Casimir bounds for a Heisenberg magnet in a field on an open chain of four sites

Site i has spin sᵢ and spin vector Sᵢ (ħ = 1). Enclose the lowest eigenvalue E₀ of
  (a) H = S₁·S₂ + 3S₂·S₃ + S₃·S₄ − 2Σᵢ Sᵢᶻ, with all spins 1/2
  (b) H = S₁·S₂ + S₂·S₃ + S₃·S₄ − Σᵢ Sᵢᶻ, with spin 5/2 on sites 1 and 4; 1/2 on sites 2 and 3
  (c) H = S₁·S₂ + 4S₂·S₃ + S₃·S₄ − (3/2)Σᵢ Sᵢᶻ, with all spins 1/2

Bounds are rounded outwards (lower ones down, upper ones up). Percentages come from the rounded numbers as printed.

(a) Giving each term its own lowest eigenvalue, E₀ ≥ −31/4. Larger blocks can do better, and the addition of angular momenta solves some of them.

If the spins of two groups of sites add up to p ≥ q, the scalar product of their spin vectors is at least −q(p + 1). Two groups of sites whose spins add up to p and q have, at total spin S, a scalar product of at least [S(S+1) − p(p+1) − q(q+1)]/2. When a block's field μ equals one of its allowed values of S, S(S+1)/2 − μS is least there. Allowing single bonds to take shares of the field, write H as the sum of the left sides in
  −S₁ᶻ ≥ −1/2
  −S₄ᶻ ≥ −1/2
  S₁·S₂ − (S₁ + S₂)ᶻ ≥ (2 − 2·(3/4))/2 − 1 = −3/4
  2S₂·S₃ ≥ −2·(1/2)·(3/2) = −3/2
  S₂·S₃ − (S₂ + S₃)ᶻ ≥ −3/4
  S₃·S₄ − (S₃ + S₄)ᶻ ≥ −3/4
The shared terms add up: −1 − 1 = −2 for S₁ᶻ, S₄ᶻ, S₂ᶻ, S₃ᶻ; 2 + 1 = 3 for S₂·S₃. So E₀ ≥ −19/4 = −4.75. Allowing stars (a site with some of its neighbours) gains nothing.

For an upper bound, take the state with
  the singlet S₂·S₃ = −3/4
  S₁ᶻ = S₄ᶻ = 1/2
A bond between separate factors of the state gives ⟨Sᵢᶻ⟩⟨Sⱼᶻ⟩. This gives ⟨H⟩ = 3·(−3/4) − 2 = −17/4 = −4.25.

Hence −4.75 ≤ E₀ ≤ −4.25, a gap of 12% of the trial energy's depth below the spectrum's mean (at 0). Numerically (uncertified) E₀ ≈ −4.3311, so the lower bound has 84% of the slack.

(b) Term by term, E₀ ≥ −41/4.

Allowing single bonds to take shares of the field, write H as the sum of the left sides in
  (2/3)S₁·S₂ ≥ −(2/3)·(1/2)·(7/2) = −7/6
  (1/3)[S₁·S₂ − 3(S₁ + S₂)ᶻ] ≥ (1/3)[(12 − 35/4 − 3/4)/2 − 9] = −31/12
  S₂·S₃ ≥ −(1/2)·(3/2) = −3/4
  (2/3)S₃·S₄ ≥ −7/6
  (1/3)[S₃·S₄ − 3(S₃ + S₄)ᶻ] ≥ (1/3)[(12 − 3/4 − 35/4)/2 − 9] = −31/12
Here 2/3 + 1/3 = 1 for S₁·S₂, S₃·S₄; −(1/3)·3 = −1 for S₁ᶻ, S₂ᶻ, S₃ᶻ, S₄ᶻ. So E₀ ≥ −33/4 = −8.25.

Allowing stars, write H as the sum of the left sides in
  (1/3)S₁·S₂ ≥ −(1/3)·(1/2)·(7/2) = −7/12
  (1/3)[S₁·S₂ − 3(S₁ + S₂)ᶻ] ≥ −31/12
  (1/3)[S₃·S₄ − 3(S₃ + S₄)ᶻ] ≥ −31/12
  (1/3)S₂·(S₁ + S₃) ≥ −(1/3)·(1/2)·4 = −2/3
  (2/3)S₃·(S₂ + S₄) ≥ −(2/3)·(1/2)·4 = −4/3
Here 1/3 + 1/3 + 1/3 = 1 for S₁·S₂; −(1/3)·3 = −1 for S₁ᶻ, S₂ᶻ, S₃ᶻ, S₄ᶻ; 1/3 + 2/3 = 1 for S₃·S₄, S₂·S₃. So E₀ ≥ −31/4 = −7.75.

For an upper bound, take the state with
  S₁ and S₂ coupled to spin 2 up, with scalar product −7/4 and ⟨S₁ᶻ⟩ = 7/3, ⟨S₂ᶻ⟩ = −1/3
  S₃ and S₄ coupled to spin 2 up, with scalar product −7/4 and ⟨S₃ᶻ⟩ = −1/3, ⟨S₄ᶻ⟩ = 7/3
The moments follow from a rule: if spins p and q are coupled to total spin S with Sᶻ = S, the first has the mean z component [S(S+1) + p(p+1) − q(q+1)]/(2S + 2). This gives ⟨H⟩ = −7/4 + (−1/3)·(−1/3) − 7/4 − 4 = −133/18 ≤ −7.3888.

Hence −7.75 ≤ E₀ ≤ −7.3888, a gap of 4.9% of the trial energy's depth below the spectrum's mean (at 0). Numerically E₀ ≈ −7.4290, so the lower bound has 89% of the slack.

(c) Term by term, E₀ ≥ −15/2.

Allowing single bonds to take shares of the field, write H as the sum of the left sides in
  (1/2)(−S₁ᶻ) ≥ −1/4
  (1/2)(−S₄ᶻ) ≥ −1/4
  S₁·S₂ − (S₁ + S₂)ᶻ ≥ (2 − 2·(3/4))/2 − 1 = −3/4
  (7/2)S₂·S₃ ≥ −(7/2)·(1/2)·(3/2) = −21/8
  (1/2)[S₂·S₃ − (S₂ + S₃)ᶻ] ≥ (1/2)[(2 − 2·(3/4))/2 − 1] = −3/8
  S₃·S₄ − (S₃ + S₄)ᶻ ≥ −3/4
Here −1/2 − 1 = −3/2 for S₁ᶻ, S₄ᶻ, S₃ᶻ; −1 − 1/2 = −3/2 for S₂ᶻ; 7/2 + 1/2 = 4 for S₂·S₃. So E₀ ≥ −5. Allowing stars gains nothing.

For an upper bound, take the state with
  the singlet S₂·S₃ = −3/4
  S₁ᶻ = S₄ᶻ = 1/2
This gives ⟨H⟩ = 4·(−3/4) − 3/2 = −9/2 = −4.5.

Hence −5 ≤ E₀ ≤ −4.5, a gap of 11% of the trial energy's depth below the spectrum's mean (at 0). Numerically E₀ ≈ −4.5616, so the lower bound has 88% of the slack.